Quenched free energy of a disordered hard-core gas on a chain

No two neighbouring sites of an infinite chain may both be occupied. A step adds a site, with weight u if occupied or v if empty. Steps are independently of type A with (u, v) = (1, 4) or B with (u, v) = (4, 1), with probabilities 4/5 and 1/5. Bound γ = lim ⟨ln Z⟩/N = −βf per step.

Bounds are rounded outwards (lower ones down, upper ones up), as are the least and greatest ratios below. Gaps come from the printed numbers.

The state is the last site, empty or occupied. From the old state (row) to the new (column), the transfer matrices are A = [4 1; 4 0] and B = [1 4; 1 0].

By Jensen, averaging Z itself bounds γ from above: (4/5)A + (1/5)B = [17 8; 17 0]/5 has the characteristic polynomial 25λ² − 85λ − 136 and top eigenvalue (17 + 7√17)/10 ≈ 4.5862, so γ ≤ 1.5231. Multiplying each type's matrix by some c > 0 only adds ⟨ln c⟩ to γ, but can improve this annealed bound (Morita). Annealing shifts the types' frequencies to 0.851 and 0.149, and c = (2, 3) counters that. It gives [7 4; 7 0], with eigenvalue (7 + √161)/2 ≈ 9.8443, and subtracting (4/5) ln 2 + (1/5) ln 3 leaves γ ≤ 1.5127. Such weights on runs of 2, 3 and 4 steps give 1.50895, 1.508642 and 1.5086167. From below, ln Z is convex in the entries' logarithms, so each entry may be replaced by its geometric mean: [3.03143 1.31951; 3.03143 0] has eigenvalue 4.0252, and γ ≥ 1.3925.

End the product of matrices with the column e = (4, 3), which doesn't change γ. A step M after the k steps W multiplies Z by a weighted mean of the ratios of WMe's components to We's, whatever came earlier. So the mean logarithms of the least and greatest ratio bound γ.
k = 0: Ae = (19, 16): 19/4 to 16/3; Be = (16, 4): 4/3 to 4. So (4/5) ln(19/4) + (1/5) ln(4/3) ≤ γ ≤ (4/5) ln(16/3) + (1/5) ln 4, or 1.304 ≤ γ ≤ 1.617.
k = 1: AAe = (92, 76): 19/4 to 92/19; ABe = (68, 64): 68/19 to 4; BAe = (83, 19): 19/4 to 83/16; BBe = (32, 16): 2 to 4. So (4/5) ln(19/4) + (4/25) ln(68/19) + (1/25) ln 2 ≤ γ ≤ (16/25) ln(92/19) + (1/5) ln 4 + (4/25) ln(83/16), or 1.478 ≤ γ ≤ 1.551.
k = 2: AAAe = (444, 368): 111/23 to 92/19; AABe = (336, 272): 68/19 to 84/23; ABAe = (351, 332): 351/68 to 83/16; ABBe = (144, 128): 2 to 36/17; BAAe = (396, 92): 396/83 to 92/19; BABe = (324, 68): 68/19 to 324/83; BBAe = (159, 83): 159/32 to 83/16; BBBe = (96, 32): 2 to 3. So 1.499 ≤ γ ≤ 1.516.
k = 3: AAAAe = (2144, 1776): 111/23 to 536/111; AAABe = (1616, 1344): 404/111 to 84/23; AABAe = (1736, 1404): 351/68 to 31/6; AABBe = (704, 576): 44/21 to 36/17; ABAAe = (1676, 1584): 396/83 to 4.775; ABABe = (1364, 1296): 3.886 to 324/83; ABBAe = (719, 636): 159/32 to 719/144; ABBBe = (416, 384): 26/9 to 3; BAAAe = (1916, 444): 111/23 to 479/99; BAABe = (1424, 336): 356/99 to 84/23; BABAe = (1679, 351): 351/68 to 5.183; BABBe = (656, 144): 164/81 to 36/17; BBAAe = (764, 396): 396/83 to 764/159; BBABe = (596, 324): 596/159 to 324/83; BBBAe = (491, 159): 159/32 to 491/96; BBBBe = (224, 96): 7/3 to 3. The unrounded ratios give 1.5071 ≤ γ ≤ 1.5108.

Gaps are relative to the plain annealed bound's excess over the last row's midpoint, 0.0145.
k | sequences | γ ≥ | γ ≤ | gap | time
3 | 16 | 1.5071 | 1.5108 | 26% | <0.01 s
4 | 32 | 1.50813 | 1.50895 | 5.7% | <0.01 s
5 | 64 | 1.50854 | 1.50873 | 1.3% | <0.01 s
6 | 128 | 1.508590 | 1.508631 | 0.28% | <0.01 s
7 | 256 | 1.5086107 | 1.5086198 | 0.063% | <0.01 s
8 | 512 | 1.5086132 | 1.5086153 | 0.014% | <0.01 s
10 | 2,048 | 1.50861434 | 1.50861445 | 0.00076% | 0.01 s

The periodic chain AABAA = [1760 416; 1424 336] grows at 1.5296 per step, above γ. Long pure stretches, with eigenvalues 2 + 2√2 and (1 + √17)/2, give 1.4477, below γ.